The 2sσ level of He⁺ beside an antiproton at R = 15 bohr

An electron in ℝ³ has H = −½Δ − 2/r_A + 1/r_B in atomic units, with A and B fixed 15 apart. In ξ = (r_A+r_B)/15 and η = (r_B−r_A)/15, 2sσ has axial angular momentum m = 0, one node in ξ and no node in η. We enclose the 2sσ eigenvalue E.

Bounds are rounded outwards (lower ones down, upper ones up). Gaps and percentages come from the printed numbers, unless stated otherwise.

At R = 0 the level is the 2s state of charge 1, at −1/8. At large R, 2sσ becomes A's n = 2 parabolic state with n₁ = 1, n₂ = 0, at −1/2. The multipole series −1/2 + 1/R − 3/(2R²) + 3/(2R³) estimates −0.439556, without proof.

With E = −(2/225)p², 2r_Ar_B(H−E) splits into
X = −∂(ξ²−1)∂ + p²(ξ²−1) − 15ξ on ξ > 1 and Y = −∂(1−η²)∂ + p²(1−η²) − 45η on |η| < 1.
Let α be X's second eigenvalue, and β Y's lowest. Both grow with p, and they cancel at the p of 2sσ. So any p and λ with α ≥ λ ≥ −β prove E ≥ −(2/225)p², and the reverse inequalities prove the reverse.

For a lower bound take p = 7.08 and λ = 29.1, and put ν = 15/2p = 125/118 and x = 14.16(ξ−1). Expand in Laguerre functions, f = e^(−x/2) Σ cₖLₖ(x). X is the diagonal 28.32(k+1/2) − ν(ν−1) − 15, plus D†D with D = x d/dx + x/2 − 7/118. D†D is a sum of squares that link neighbouring k. Dropping the squares that reach k ≥ 3 can only lower X − 29.1. It leaves a diagonal tail ≥ 54.9 and this form, exact in the proof and rounded here:
−30.00c₀² − 1.683c₁² + 26.64c₂² + (0.05932c₀ + c₁)² + (−0.9407c₁ + 2c₂)².
Gaussian elimination, here and below on the exact form, gives the pivots −30.0 (c₀), 0.202 (c₁), 13.1 (c₂). Each negative one counts an eigenvalue under λ, and with one negative pivot, α ≥ 29.1.

On series Σ (2l+1)uₗPₗ(η) of Legendre polynomials, Y + 29.1 has the form Σ [(2l+1)(l²+l−15.9)uₗ² + 45(l+1)(uₗ−uₗ₊₁)² + 50.1264(l+1)(l+2)(uₗ−uₗ₊₂)²/(2l+3)]. Dropping the squares that reach l ≥ 8 leaves a tail ≥ 56.1 and this symmetric 8×8 band matrix:
l | diagonal | to l+1 | to l+2 | pivot
0 | 62.52 | −45 | −33.42 | 62.5
1 | 153.5 | −90 | −60.15 | 121
2 | 294.8 | −135 | −85.93 | 170
3 | 459.2 | −180 | −111.4 | 213
4 | 664.5 | −225 | −136.7 | 260
5 | 923.4 | −270 | −161.9 | 338
6 | 1061 | −315 | – | 349
7 | 1078 | – | – | 172
With no negative pivot, β ≥ −29.1 and E ≥ −(2/225)(7.08)² ≥ −0.446.

For an upper bound keep every square, but set the coefficients with k ≥ 3 or l ≥ 8 to zero, which can only raise α and β. At p = 7, λ = 28.8 and ν = 15/14, X − 28.8 gives
−29.88c₀² − 1.877c₁² + 26.12c₂² + (0.07143c₀ + c₁)² + (−0.9286c₁ + 2c₂)² + (−1.929c₂)²,
with pivots −29.9 (c₀), −0.0141 (c₁), 278 (c₂), so α < 28.8. Y + 28.8 gives Σ [(2l+1)(l²+l−16.2)uₗ² + 45(l+1)(uₗ−uₗ₊₁)² + 49(l+1)(l+2)(uₗ−uₗ₊₂)²/(2l+3)], which is about −183 at (u₀, u₁, u₂, u₃, u₄, u₅, u₆, u₇) = (24, 21, 16, 11, 7, 4, 2, 1). So β < −28.8 and E < −0.435.

Keeping N Laguerre and L Legendre terms, and tuning p, gives these bounds on E. The spreads are the distances between the two bounds on α, and on β, at the true p.
N | L | α spread | β spread | lower | upper | gap/(−E) | time
0 | 0 | – | – | −0.884 | none | – | 5 ms
3 | 2 | 0.01 | 44 | −0.777 | −0.195 | 132% | 6 ms
3 | 4 | 0.01 | 15 | −0.634 | −0.370 | 60% | 6 ms
3 | 6 | 0.01 | 3 | −0.487 | −0.429 | 13% | 6 ms
3 | 8 | 0.01 | 0.2 | −0.4431 | −0.4390 | 0.93% | 7 ms
3 | 10 | 0.01 | 0.008 | −0.43992 | −0.43959 | 0.075% | 7 ms
4 | 12 | 0.0002 | 0.0001 | −0.4396398 | −0.4396348 | 0.0011% | 7 ms
5 | 14 | 4×10⁻⁶ | 1×10⁻⁶ | −0.439635465 | −0.439635387 | 1.8×10⁻⁵% | 8 ms
6 | 16 | 1×10⁻⁷ | 5×10⁻⁹ | −0.4396353991 | −0.4396353974 | 3.9×10⁻⁷% | 8 ms
The first row, with no squares, solves 6p + 7.5/p − 56.25/p² = 60. With long cuts but one whole group of squares omitted, the bound is −0.591 without p²(1−η²) (34% too low), −0.487 without 45(1−η) (11% too low) and −0.469 without D†D (6.7% too low). The estimate −0.439556 was 0.018% too high.

Uncertified, the eigenfunctions of X and Y for 2sσ have ⟨ξ⟩ = 1.198, ⟨ξ²⟩ = 1.457, ⟨η⟩ = 0.938 and ⟨η²⟩ = 0.884. So ⟨1/r_A⟩ = (2/15)(1.198 + 0.938)/(1.457 − 0.884) = 0.497, ⟨1/r_B⟩ = (2/15)(1.198 − 0.938)/(1.457 − 0.884) = 0.0605. Their unrounded values give ⟨−½Δ⟩ = 0.494 and, by the virial theorem, dE/dR = −0.0036.

Changing B's charge at R = 15, cuts that reach a gap of 0.01% before rounding give:
Z_B | p | N | L | E
0 | 7.5 | 2 | 11 | [−0.50002, −0.49999]
−0.25 | 7.4 | 3 | 11 | [−0.48492, −0.48489]
−0.5 | 7.3 | 3 | 11 | [−0.46984, −0.46979]
−0.75 | 7.2 | 4 | 11 | [−0.45473, −0.45471]
−1 | 7.0 | 4 | 11 | [−0.43966, −0.43963]
−1.25 | 6.9 | 4 | 11 | [−0.42459, −0.42456]
−1.5 | 6.8 | 4 | 11 | [−0.40954, −0.40949]